At which order in the interaction does each density-matrix bound fail? H₃SiAlH₂ with Al–Si at 4.2 Å, (6e, 7o)

The model geometry is Cs, with these bond lengths in Å: Al–Si 2.46; Al–H1 1.59; Al–H2 1.59; Si–H3 1.49; Si–H4, Si–H5 1.50. Angles: H3–Si–Al 113°, H4–Si–Al 111°, H1–Al–Si 121°, H2–Al–Si 120°. Dihedrals: H4–Si–Al–H1 −121°, H3–Si–Al–H1 0°, H2–Al–Si–H3 180°. From there Al–Si is set to 4.2 Å, the pieces moving rigidly. H is the Coulomb Hamiltonian of 6 electrons in the 7 active orbitals of a ¹A′ CASSCF/cc-pVDZ solution, with 13 inner orbitals (10 a′, 3 a″) kept full. The orbitals listed are the canonical Hartree–Fock orbitals of this H. This finite model is defined by its integrals in double precision, and its lower bounds say nothing about the continuum.

Orbitals (Cs labels; main atomic weights; outer means beyond the valence shells):
1 (a′): σ(Si–H3); H3 1s 52%, Si 3p 31%
2 (a′): σ(Al–H1); H1 1s 54%, Al 3p 22%
3 (a′): σ(Al–Si); Si 3p 44%, Al 3p 31%
4 (a′): σ*(Al–Si); Si 3p 32%, Al 3p 31%, Al 3s 19%
5 (a′): σ*(Al–H1); H1 1s 34%, Al 3p 34%
6 (a′): σ*(Si–H3); H3 1s 37%, Si 3p 36%
7 (a″): outer

The determinant Φ with occupations |2220000⟩ lies at −533.6102 hartree. E is H's lowest singlet eigenvalue, in millihartree (mEh) from there, and −E will be called the correlation energy. Now let F be Φ's Fock operator and H(λ) = F + λ(H − F), with integrals again in double precision. E(λ) is its lowest singlet eigenvalue minus ⟨Φ|H(λ)|Φ⟩. How do the lower bounds on E(λ)/λ² depend on λ?

Energy bounds are rounded outwards (lower ones down, upper ones up). The gaps and percentages that follow come from the printed numbers, and are rounded up where marked ≤.

⟨H⟩ is linear in the one- and two-electron density matrices (the moments), so its minimum under conditions that every state obeys is a lower bound, here certified in interval arithmetic. The minimizing moments are called the optimum. With annihilators a, occupations n = a†a and their total N, ⟨B†B⟩ ≥ 0 for any linear combination B of monomials aa (D), a†a† (Q) or a†a (G). For aaa (T1) or a†aa (T2), the three-electron terms cancel in ⟨B†B + BB†⟩ ≥ 0. The moments are spin-invariant, and obey the sum rules ⟨X(N − 6)⟩ = ⟨XS_z⟩ = 0 for X = 1 or a†a.

The orbital energies are −520, −498, −256, 8, 537, 579, 627 mEh. As λ → 0, E/λ² tends to the MP2 energy. In it, moving electrons i,j → a,b gives −c(x² + y² − xy)/Δ, with the repulsion integrals x = (i,a|j,b) and y = (i,b|j,a), the rise Δ in orbital energies, and c = 1, 2 or 4 orderings of the indices. The largest terms are:
3,3 → 4,4: (3,4|3,4) = 105, so −105²/528 = −20.9
1,1 → 6,6: (1,6|1,6) = 112, so −112²/2198 = −5.7
2,2 → 5,5: (2,5|2,5) = 104, so −104²/2070 = −5.2
2,2 → 7,7: (2,7|2,7) = 94, so −94²/2250 = −3.9
1,1 → 5,6: (1,5|1,6) = −41, so −2×41²/2156 = −1.6
2,2 → 4,5: (2,4|2,5) = −32, so −2×32²/1541 = −1.3
2,2 → 5,6: (2,5|2,6) = 36, so −2×36²/2112 = −1.2
From unrounded integrals, all terms add up to −44.92 (uncertified).

Bounds on E/λ², from above by the numerically exact full-CI state Ψ, with each gap as a share of that correlation energy. Pauli caps each spin orbital at one electron, and – was not solved.
λ | weight of Φ | upper | D+Pauli | DQ | DG | DQG | DQG+T1 | DQG+T1+T2
1/32 | 0.99995 | −45.6094 | −31023 (67919%) | −88.8 (95%) | −46.297 (1.5%) | −45.971 (0.79%) | −45.6755 (0.14%) | –
1/16 | 0.99978 | −46.3250 | −15962 (34357%) | −88.9 (92%) | −47.025 (1.5%) | −46.690 (0.79%) | −46.3884 (0.14%) | –
1/8 | 0.9991 | −47.8286 | −8465 (17599%) | −89.4 (87%) | −48.562 (1.5%) | −48.203 (0.78%) | −47.8879 (0.12%) | −47.8287 (≤ 0.00021%)
1/4 | 0.9956 | −51.1595 | −4735 (9155%) | −90.7 (77%) | −51.990 (1.6%) | −51.560 (0.78%) | −51.2170 (0.11%) | −51.1597 (≤ 0.00040%)
1/2 | 0.9748 | −59.4409 | −2783 (4582%) | −94.9 (60%) | −60.607 (2.0%) | −59.941 (0.84%) | −59.5307 (0.15%) | −59.4414 (0.00084%)
1 | 0.796 | −85.0175 | −1648 (1838%) | −219.4 (158%) | −87.38 (2.8%) | −85.892 (1.0%) | −85.1765 (0.19%) | −85.0205 (0.0035%)
2 | 0.217 | −142.9549 | −1048 (633%) | −765 (435%) | −151.70 (6.1%) | −146.58 (2.5%) | −143.388 (0.30%) | −143.0018 (0.033%)
−1/2 | 0.9922 | −36.2200 | −2654 (7227%) | −110.6 (205%) | −36.987 (2.1%) | −36.655 (1.2%) | −36.3871 (0.46%) | −36.2204 (0.0011%)
−1 | 0.979 | −30.4509 | −1584 (5102%) | −278 (813%) | −32.69 (7.4%) | −31.605 (3.8%) | −31.066 (2.0%) | −30.4551 (0.014%)
seconds at λ = 1 | – | – | 0.06 | 0.07 | 0.1 | 0.1 | 0.3 | 2.1

If a gap in E goes as λᵖ, then doubling λ multiplies the gap in E/λ² by 2ᵖ⁻².
conditions | λ | p
D+Pauli | 1/32 to 1/16 | 2 + log₂(15915.675/30977.3906) = 1.0
DQ | 1/32 to 1/16 | 2 + log₂(42.575/43.1906) = 2.0
DG | 1/32 to 1/16 | 2 + log₂(0.700/0.6876) = 2.0
DQG | 1/32 to 1/16 | 2 + log₂(0.365/0.3616) = 2.0
DQG+T1 | 1/32 to 1/16 | 2 + log₂(0.0634/0.0661) = 1.9
To judge by these couplings: D+Pauli fails already at first order; DQ, DG, DQG and DQG+T1 get the second-order (MP2) term wrong; DQG+T1+T2 is too tight to measure.

An eigenvalue is the least value of a condition's mean square over B with coefficients of norm 1. These are uncertified, like the moments below (– if above −10⁻⁵).
λ | 1/8 | 1/4 | 1/2 | 1 | 2 | −1/2 | −1
G at the DQ optimum | −0.0025 | −0.010 | −0.043 | −2.0 | −2.0 | −0.063 | −0.86
T1 at the DQG optimum | −0.00002 | −0.00006 | −0.00030 | −0.0032 | −0.060 | −0.00026 | −0.0023
T2 at the DQG optimum | −0.00005 | −0.00018 | −0.00046 | −0.0047 | −0.080 | −0.00061 | −0.0037

At λ = 1/4, the DQ optimum violates G, for example on orbitals 2 [σ(Al–H1)], 3 [σ(Al–Si)], 4 [σ*(Al–Si)] and 5 [σ*(Al–H1)]. Take B₁ = a†₄↑a₃↑, B₂ = a†₃↓a₄↓ and B₃ = a†₂↑a₅↑.
rounded mean of | Ψ | DQ
B₁†B₁ = n₃↑(1−n₄↑) = n₃↑ − n₃↑n₄↑ | 0.9963 | 0.9970
B₂†B₂ = (1−n₃↓)n₄↓ = n₄↓ − n₃↓n₄↓ | 0.0035 | 0.0030
B₃†B₃ = (1−n₂↑)n₅↑ = n₅↑ − n₂↑n₅↑ | 0.0003 | 0.0007
B₁†B₂ = a†₃↑a₄↑a†₃↓a₄↓ = a†₃↑a†₃↓a₄↓a₄↑ | −0.0589 | −0.0599
B₁†B₃ = a†₃↑a₄↑a†₂↑a₅↑ = −a†₂↑a†₃↑a₅↑a₄↑ | 0.0019 | 0.0304
B₂†B₃ = a†₄↓a₃↓a†₂↑a₅↑ = −a†₂↑a†₄↓a₅↑a₃↓ | −0.0001 | 0.0000
For B = B₁ + 8B₂ − 7B₃, the last column gives ⟨B†B⟩ = 0.9970 + 64×0.0030 + 49×0.0007 − 16×0.0599 − 14×0.0304 − 112×0.0000 = −0.1607, against 0.2772 in Ψ.

At λ = 1/4, the DQG optimum violates T1, for example on orbitals 1 [σ(Si–H3)], 3 [σ(Al–Si)], 5 [σ*(Al–H1)] and 6 [σ*(Si–H3)]. Take B₁ = a₅↑a₃↑a₁↑ and B₂ = a₆↑a₃↑a₁↑ (braces are anticommutators).
rounded mean of | Ψ | DQG
{B₁†, B₁} = n₁↑n₃↑n₅↑ + (1−n₁↑)(1−n₃↑)(1−n₅↑) = 1 − n₁↑ − n₃↑ − n₅↑ + n₁↑n₃↑ + n₁↑n₅↑ + n₃↑n₅↑ | 0.000265 | 0.000198
{B₂†, B₂} = n₁↑n₃↑n₆↑ + (1−n₁↑)(1−n₃↑)(1−n₆↑) | 0.000033 | 0.000016
{B₁†, B₂} = [n₁↑n₃↑ − (1−n₁↑)(1−n₃↑)]a†₅↑a₆↑ = −(1 − n₁↑ − n₃↑)a†₅↑a₆↑ | 0.000088 | 0.000074
In the last column the cross term's size exceeds the Cauchy–Schwarz limit √(0.000198×0.000016) = 0.000056. For B = B₁ − 2B₂, ⟨B†B + BB†⟩ = 0.000198 + 4×0.000016 − 4×0.000074 = −0.000034, against 0.000045 in Ψ.

At λ = 1/4, the DQG optimum violates T2, for example on orbitals 1 [σ(Si–H3)], 3 [σ(Al–Si)], 5 [σ*(Al–H1)] and 6 [σ*(Si–H3)]. Take B₁ = a†₅↓a₆↑a₁↑ and B₂ = a†₁↓a₃↑a₁↑.
rounded mean of | Ψ | DQG
{B₁†, B₁} = n₁↑(1−n₅↓)n₆↑ + (1−n₁↑)n₅↓(1−n₆↑) = n₅↓ − n₁↑n₅↓ + n₁↑n₆↑ − n₅↓n₆↑ | 0.000036 | 0.000012
{B₂†, B₂} = n₁↑(1−n₁↓)n₃↑ + (1−n₁↑)n₁↓(1−n₃↑) | 0.000018 | 0.000007
{B₁†, B₂} = [n₁↑ + (1−n₁↑)]a†₁↓a†₆↑a₅↓a₃↑ = a†₁↓a†₆↑a₅↓a₃↑ | −0.000005 | −0.000021
In the last column the cross term's size exceeds the Cauchy–Schwarz limit √(0.000012×0.000007) = 0.000009. For B = B₁ + B₂, ⟨B†B + BB†⟩ = 0.000012 + 0.000007 − 2×0.000021 = −0.000023, against 0.000044 in Ψ.

At λ = 2, the DQ optimum violates G, for example on orbitals 2 [σ(Al–H1)], 3 [σ(Al–Si)] and 4 [σ*(Al–Si)]. Take B₁ = a†₄↑a₂↓ and B₂ = a†₃↑a₂↓.
rounded mean of | Ψ | DQ
B₁†B₁ = n₂↓(1−n₄↑) = n₂↓ − n₂↓n₄↑ | 0.272 | −0.034
B₂†B₂ = n₂↓(1−n₃↑) = n₂↓ − n₂↓n₃↑ | 0.576 | −0.130
B₁†B₂ = −n₂↓a†₃↑a₄↑ | 0.020 | 0.579
The last column's −0.130 for B₂ is already impossible, and the cross term makes it worse. For B = B₁ − B₂, ⟨B†B⟩ = −0.034 − 0.130 − 2×0.579 = −1.322, against 0.808 in Ψ.

At λ = −1, the DG optimum violates Q, for example on orbitals 2 [σ(Al–H1)], 3 [σ(Al–Si)] and 4 [σ*(Al–Si)]. Take B₁ = a†₄↑a†₄↓, B₂ = a†₃↑a†₃↓ and B₃ = a†₂↑a†₂↓.
rounded mean of | Ψ | DG
B₁†B₁ = (1−n₄↑)(1−n₄↓) = 1 − n₄↑ − n₄↓ + n₄↑n₄↓ | 0.9843 | 0.9819
B₂†B₂ = (1−n₃↑)(1−n₃↓) = 1 − n₃↑ − n₃↓ + n₃↑n₃↓ | 0.0140 | 0.0143
B₃†B₃ = (1−n₂↑)(1−n₂↓) = 1 − n₂↑ − n₂↓ + n₂↑n₂↓ | 0.0034 | 0.0027
B₁†B₂ = a₄↓a₄↑a†₃↑a†₃↓ = a†₃↑a†₃↓a₄↓a₄↑ | 0.1164 | 0.1195
B₁†B₃ = a₄↓a₄↑a†₂↑a†₂↓ = a†₂↑a†₂↓a₄↓a₄↑ | 0.0161 | 0.0244
B₂†B₃ = a₃↓a₃↑a†₂↑a†₂↓ = a†₂↑a†₂↓a₃↓a₃↑ | 0.0022 | 0.0012
For B = B₁ − 7B₂ − 4B₃, the last column gives ⟨B†B⟩ = 0.9819 + 49×0.0143 + 16×0.0027 − 14×0.1195 − 8×0.0244 + 56×0.0012 = −0.0752, against 0.0895 in Ψ.

The DQ gap is 57 times the DG gap with repulsion (λ = 1), and 111 times it with attraction (λ = −1).